Do 4pσ and 5gσ cross in LiH³⁺?

An electron in ℝ³ has H = −½Δ − 3/r_A − 1/r_B in atomic units, with A and B fixed R apart. In ξ = (r_A+r_B)/R and η = (r_B−r_A)/R, the level 4pσ has axial angular momentum m = 0, 2 nodes in ξ and one node in η, and 5gσ has m = 0, no node in ξ and 4 nodes in η (the names are those of the united atom). Are their energies E(R) ever equal?

Bounds are rounded outwards (lower ones down, upper ones up). The column "apart by at least" and the percentage come from the printed bounds.

4pσ starts from charge 4's 4p as −1/2 − (1/10)R². 3sσ and 4pσ never cross, so at large R they end at −1/2 (n = 3 on A) and −9/32 (n = 4 on A), 4pσ with parabolic numbers n₁ = 2, n₂ = 1. There it is about −9/32 − 1/R + 2/R².
5gσ starts from charge 4's 5g as −8/25 − 0.001108R². 1sσ, 2pσ, 3dσ, 4fσ and 5gσ never cross, so at large R they end at −9/2 (n = 1 on A), −9/8 (n = 2 on A), −1/2 (n = 1 on B), −1/2 (n = 3 on A) and −9/32 (n = 4 on A), 5gσ with parabolic numbers n₁ = 0, n₂ = 3. There it is about −9/32 − 1/R − 6/R².
These series put 4pσ lower at small R and 5gσ lower at large R.

With E = −2p²/R², 2r_Ar_B(H−E) is the sum of X = −∂(ξ²−1)∂ + p²(ξ²−1) − 4Rξ on ξ > 1 and Y = −∂(1−η²)∂ + p²(1−η²) − 2Rη on |η| < 1. 4pσ pairs X's third eigenvalue α with Y's second β, and 5gσ the lowest with the fifth. As α + β grows with p and vanishes at the level, a level is above a trial energy exactly when its α + β > 0 there. On Laguerre and Legendre series, X and Y are diagonal plus a sum of squares. Dropping the squares beyond a cut gives exact floors under α and β, and zeroing the coefficients beyond it gives ceilings.
At R = 5 and p = 2.2, 4pσ has α ≤ −6.5 and β ≤ 5.2, so α + β ≤ −1.3; 5gσ has α ≥ −22 and β ≥ 23, so α + β ≥ 1. So 4pσ < −2(2.2/5)² < 5gσ.
At R = 8 and p = 3.6, 4pσ has α ≥ −5 and β ≥ 7, so α + β ≥ 2; 5gσ has α ≤ −29.4 and β ≤ 28.1, so α + β ≤ −1.3. So 5gσ < −2(3.6/8)² < 4pσ.
Hence they cross between 5 and 8. At 8, cuts at N Laguerre and L Legendre terms give:
N | L | 5gσ | 4pσ | apart by at least | time
4 | 6 | [−0.632, −0.400] | [−0.388, −0.372] | 0.012 | 10 ms
4 | 8 | [−0.460, −0.441] | [−0.376, −0.374] | 0.065 | 10 ms
4 | 10 | [−0.4434, −0.4431] | [−0.3751, −0.3747] | 0.068 | 10 ms

Bisecting [5, 8], with cuts that enclose each level to 1/30 of their difference before rounding:
R | 4pσ | 5gσ | lower | N, L (each the larger of the two levels')
6 | [−0.3959, −0.3957] | [−0.3877, −0.3874] | 4pσ | 5, 9
7 | [−0.385, −0.384] | [−0.420, −0.418] | 5gσ | 4, 10
6.5 | [−0.390, −0.389] | [−0.404, −0.403] | 5gσ | 4, 10
6.2 | [−0.39330, −0.39328] | [−0.39379, −0.39378] | 5gσ | 5, 11
6.1 | [−0.3946, −0.3945] | [−0.3907, −0.3906] | 4pσ | 5, 10
6.15 | [−0.3940, −0.3938] | [−0.3923, −0.3921] | 4pσ | 5, 10
6.18 | [−0.39354, −0.39353] | [−0.39315, −0.39314] | 4pσ | 5, 11
A crossing lies in [6.18, 6.2], a range of 0.32%. The product RE falls as R grows, by the virial theorem, so the energy there is between 6.2×(−0.39329)/6.18 ≥ −0.3946 and 6.18×(−0.39353)/6.2 ≤ −0.3922, using long cuts for 4pσ's floor at 6.2 and its ceiling at 6.18.

There, uncertified, 4pσ has kinetic energy 0.318, ⟨ξ⟩ = 1.88 and ⟨η⟩ = 0.47 in its eigenfunctions of X and Y, and 5gσ has 0.590, 1.48 and −0.14, so the slopes differ by 0.272/6.18 ≈ 0.044. Both have m = 0, yet the non-crossing rule fails, because α is a further conserved quantity: about −5.95 for 4pσ and −24.7 for 5gσ.

Since RE falls, on a stretch [x, y] the difference 4pσ − 5gσ is at least (y × 4pσ's floor at y − x × 5gσ's ceiling at x)/y:
on [12.8, 15], (12.8×0.431 − 15×0.339)/15 ≥ 0.0287;
on [10.8, 12.8], (10.8×0.454 − 12.8×0.347)/12.8 ≥ 0.0360;
on [8.6, 10.8], (8.6×0.452 − 10.8×0.356)/10.8 ≥ 0.00392;
on [8, 8.6], (8×0.443 − 8.6×0.371)/8.6 ≥ 0.0410.
That excludes a crossing from 8 to 15.